The mixture A₅BC in a three-dimensional trap, with Gaussian forces

Five bosons A of mass 1, one particle B of mass 3 and one particle C of mass 6 move in ℝ³, each with p²/2m + ½mx² (ħ = ω = 1). A pair at distance r has V = −0.2 exp(−r²/2.25) for AA, V = −0.4 exp(−r²/2.25) for AB, V = −0.6 exp(−r²/2.25) for AC and V = 0.4 exp(−r²/2.25) for BC. E is the ground-state energy.

Bounds, including those on the pairs' levels, are rounded outwards (lower ones down, upper ones up). The gap and percentages come from the printed numbers.

The total mass is 5 + 3 + 6 = 14. Post's identity makes H − 3/2 a sum of pair terms ½wp² + ½kr² + V, with k = mm′/14 and w = (m + m′)²/(14mm′). Bazley's projection certifies their levels.
pair | number | k | w | √(wk) | first order | level ≥
AA | 10 | 1/14 | 2/7 | 0.14286 | 0.2143 − 0.0770 | 0.1294
AB | 5 | 3/14 | 8/21 | 0.2857 | 0.4286 − 0.1990 | 0.2148
AC | 5 | 3/7 | 7/12 | 0.5000 | 0.7500 − 0.3206 | 0.4112
BC | 1 | 9/7 | 9/28 | 0.64286 | 0.9643 + 0.2960 | 1.2566
So E ≥ 1.5 + 10 × 0.1294 + 5 × 0.2148 + 5 × 0.4112 + 1.2566 = 7.1806.

The internal kinetic energy of A₅ can be reshared, since any normalized mix of pᵢ − P/N, pⱼ − P′/N′ and two species' relative momentum is conjugate to r, with P and P′ their total momenta. A share s from N bosons of total mass M gives like pairs w = 4s/M, and n unlike pairs √w = Σ√(s(N − 1)²/Mn) + √((M + M′)²/14MM′n). A gives 0.37 (was 5/14) to AA, 0.22 (was 3/14) to AB and 0.41 (was 3/7) to AC (0.24 s to optimize).
pair | w, rounded down | √(wk) | first order | level ≥
AA | 0.37 × 4/5 ≥ 0.29600 | 0.1454 | 0.2181 − 0.0761 | 0.1343
AB | [√(0.22 × 16/25) + √(32/525)]² ≥ 0.38703 | 0.2880 | 0.4320 − 0.1981 | 0.2192
AC | [√(0.41 × 16/25) + √(121/2100)]² ≥ 0.56593 | 0.49248 | 0.7387 − 0.3231 | 0.3973
BC | 9/28 ≥ 0.32142 | 0.64285 | 0.9643 + 0.2960 | 1.2566
Now E ≥ 1.5 + 10 × 0.1343 + 5 × 0.2192 + 5 × 0.3973 + 1.2566 = 7.1821.

From above take exp(−½Σar²), with a = 0.092 for AA, 0.27 for AB, 0.53 for AC and 1.2 for BC. A pair has ⟨r²⟩ = (3/2)R and ⟨exp(−r²/2.25)⟩ = (1 + R/2.25)^(−3/2), where R is its resistance in a network of conductances a. Modes within A have stiffness 5 × 0.092 + 1 × 0.27 + 1 × 0.53 = 1.26. Energies are rounded up.
pair | R | (3/4)a(1/m + 1/m′) | (3/4)kR | ⟨V⟩ | all such pairs
AA | 2/1.26 ≈ 1.5873 | 0.13800 | 0.08504 | −0.08979 | 1.33250
AB | (4/5)/1.26 + 1/2.176 ≈ 1.09448 | 0.27000 | 0.17590 | −0.22071 | 1.12595
AC | (4/5)/1.26 + 1/3.2853 ≈ 0.93931 | 0.46375 | 0.30193 | −0.35553 | 2.05075
BC | 1/2.09438 ≈ 0.47747 | 0.45000 | 0.46042 | 0.29971 | 1.21013
With the centre of mass, E ≤ 7.2194.

So 7.1821 ≤ E ≤ 7.2194. The gap 0.0373 is 0.91% of the trial state's Σ|⟨V⟩| = 4.08, and resharing closed 4% of Post's. Gaussians of the unrounded widths overshoot the reshared levels by totals of 0.0081 for AA, 0.0060 for AB, 0.0049 for AC and 0.0084 for BC, leaving 0.0099 for the trial state's extra kinetic energy and rounding. Attraction wins, as E is below the free 10.5.

Changing only AB gives:
V for AB | A's share to AB | Post | reshared | upper
0.4 exp(−r²/2.25) | 0.08 | 9.161 | 9.271 | 9.326
−0.2 exp(−r²/2.25) | 0.18 | 7.732 | 7.739 | 7.766
−0.8 exp(−r²/2.25) | 0.29 | 5.988 | 6.021 | 6.092